Two protons and four neutrons in the 0f7/2 shell with pairing and a quadrupole force: bounds on the lowest I = 12, T = 1 level

Two protons and four neutrons occupy one j = 7/2 orbit, a finite basis of 16 states, as in the simplest model of ⁴⁶Ti on a ⁴⁰Ca core. In MeV,
H = −5 n₀ − 0.81 n₁ − 0.47 n₂ − 0.05 n₃ + 0.33 n₄ + 0.52 n₅ + 0.33 n₆ − 0.47 n₇,
where n_J counts the pairs of angular momentum J = 0, …, 7 (isospin 1 for even J, 0 for odd). The pair energies are those of a quadrupole–quadrupole attraction, rounded, with a further 4 MeV of attraction for J = 0. Bound E, the lowest of the three levels with total spin I = 12 and isospin T = 1.

Bounds are rounded outwards (lower ones down, upper ones up), and the certificate's collected terms down. Gaps and percentages come from the printed numbers.

⟨H⟩ depends only on the mean n_J ≥ 0, so minimizing it under any conditions that every state obeys bounds E from below. There are 6·5/2 = 15 pairs, so E ≥ 15·(−5) = −75. Written as a sum over pairs, T² fixes Y = n₀ + n₂ + n₄ + n₆ at T(T + 1)/2 + 3·6·4/8 = 10. Likewise I² fixes X = 2 n₁ + 6 n₂ + 12 n₃ + 20 n₄ + 30 n₅ + 42 n₆ + 56 n₇ at I(I + 1) + 6·4·j(j + 1) = 156 + 378 = 534. These sum rules give −20.12, at n₀ = 83/21, n₆ = 127/21 and n₇ = 5.

The square of the rank-k multipole operator (k = 2, …, 7) can't be negative. Recoupled into pairs, it is G_k = 6 + 2 Σ R_k(J) n_J ≥ 0, with R_k(J) = −8(−1)^J{7/2 7/2 J; 7/2 7/2 k} (a 6j symbol). The isovector one (k ≥ 1) is G′_k = 18 + 2 (Σ_(J even) − 3 Σ_(J odd)) R_k(J) n_J ≥ 0. The SO(5) quasi-spin Casimir gives n₀ = [(6 − v)(16 − v)/4 + t(t + 1) − 2]/8 at seniority v and reduced isospin t. State counting allows (v, t) = (4, 0) and (6, 1), with n₀ = 1/2 and 0, so n₀ ≤ 1/2.

Of these 14 inequalities the minimum violates six. Each step imposes the violated one that raises the bound most. Only the closest runners-up are named, and bounds come from the unrounded minima.
1. Imposing n₀ ≤ 1/2 gives E ≥ −4.94, at n₀ = 1/2, n₂ = 145/36, n₆ = 197/36 and n₇ = 5. In its place, G₃ (which was −6.0) would give −13.16, G′₁ (which was −9.2) would give −15.75 and G₅ (which was −3.2) would give −15.76.
2. G′₁ = 18 − (126 n₀ − 354 n₁ + 102 n₂ − 234 n₃ + 46 n₄ − 18 n₅ − 42 n₆ + 294 n₇)/63 is −9.21 there. Imposing G′₁ ≥ 0 gives E ≥ −4.36, at n₀ = 1/2, n₁ ≈ 0.671, n₂ = 145/48, n₆ = 311/48 and n₇ ≈ 4.33.
3. G₃ = 6 − (462 n₀ + 286 n₁ + 22 n₂ − 186 n₃ − 202 n₄ + 6 n₅ + 238 n₆ − 98 n₇)/231 is −0.96 there. Imposing G₃ ≥ 0 gives E ≥ −4.01, at n₀ = 1/2, n₁ ≈ 0.671, n₂ ≈ 2.58, n₄ ≈ 0.718, n₆ ≈ 6.20 and n₇ ≈ 4.33.
Now all 14 hold. For a certificate, subtract the conditions with rounded multipliers, collect terms, and give all 15 pairs the lowest coefficient:
H ≥ H − 3.64 (1/2 − n₀) − 0.145 G′₁ − 0.367 G₃ − 0.878 (Y − 10) − 0.0226 (X − 534)
≥ 14.2164 − 1.2140 n₀ − 1.2156 n₁ − 1.2139 n₂ − 1.1553 n₃ − 1.2151 n₄ − 0.1899 n₅ − 1.2158 n₆ − 1.2147 n₇
≥ 14.2164 − 15·1.2158 ≥ −4.03. The unrounded certificate, which isn't printed, proves the stronger −4.01.
Leaving out one group at a time, the linear program falls to −8.74 without seniority, to −4.94 without the G′_k and to −4.36 without the odd-rank G_k, and can spare the even-rank G_k.

Trial states in this sector bound E from above. One of greatest G₂, with n_J ≈ 0.40, 0.23, 1.14, 0.37, 2.35, 1.07, 6.11, 3.33, gives E ≤ −0.96. The best I = 12, T = 1 vector in 5 determinants (6 ms), with n_J ≈ 0.48, 0.14, 1.12, 0.39, 2.24, 1.22, 6.16, 3.25, gives E ≤ −1.17. The best vector's excess of 2.86 MeV over −4.03 comes from the certificate's terms (multiplier times value in the unrounded state), led by 1.0259·1.22 for n₅ (44%), 0.367·2.03 for G₃ (26%), 0.145·5.08 for G′₁ (26%) and 3.64·0.0202 for (1/2 − n₀) (3%).

For O of the form a†a†a† (T1) or a†a†a (T2), the three-body terms of O†O + OO† ≥ 0 cancel, which leaves 37 matrix conditions on the n_J, of size ≤ 8. Step 3 violates 13, above all T2 at rank 1/2 and isospin 1/2. That one implies −97 n₀ − 57 n₁ + 4 n₂ + 88 n₃ + 137 n₄ + 18 n₅ − 72 n₆ + 51 n₇ ≥ 0, where step 3 has −204, and this cut alone gives −3.40. With all 37, a minimum (uncertified) has n_J ≈ 0.50, 0.30, 1.47, 0.25, 2.03, 0.79, 6.00, 3.67.
conditions | E ≥ | gap | time
sum rules | −20.12 | 343% | <1 ms
linear program | −4.01 | 51% | 1 ms
+ T1 | −3.72 | 46% | 20 ms
+ T2 | −2.12 | 17% | 50 ms
Gaps to the upper bound are shares of the 5.52 MeV spread of the pair energies. So −2.12 ≤ E ≤ −1.17 MeV, with the lower bound from the T2 row, whose own certificate isn't printed.

Nearby spins have these numbers of levels, two lower bounds and upper bound.
I | levels | linear program | + T1, T2 | E ≤
7 | 11 | −7.18 | −5.70 | −3.36
8 | 12 | −8.64 | −7.30 | −4.89
9 | 7 | −6.41 | −4.87 | −2.53
10 | 7 | −5.96 | −4.35 | −2.66
11 | 3 | −5.47 | −3.74 | −2.52
12 | 3 | −4.01 | −2.12 | −1.17
13 | 1 | −1.61 | 0.73 | 1.91
14 | 1 | −0.97 | 1.43 | 1.91
A further trial vector, of unrestricted spin, puts the lowest T = 1 level at or below −13.35. Run on all 15 possible spins, listed or not, the linear program proves that it has I = 0, the least bound among the rest being −11.95 at I = 2.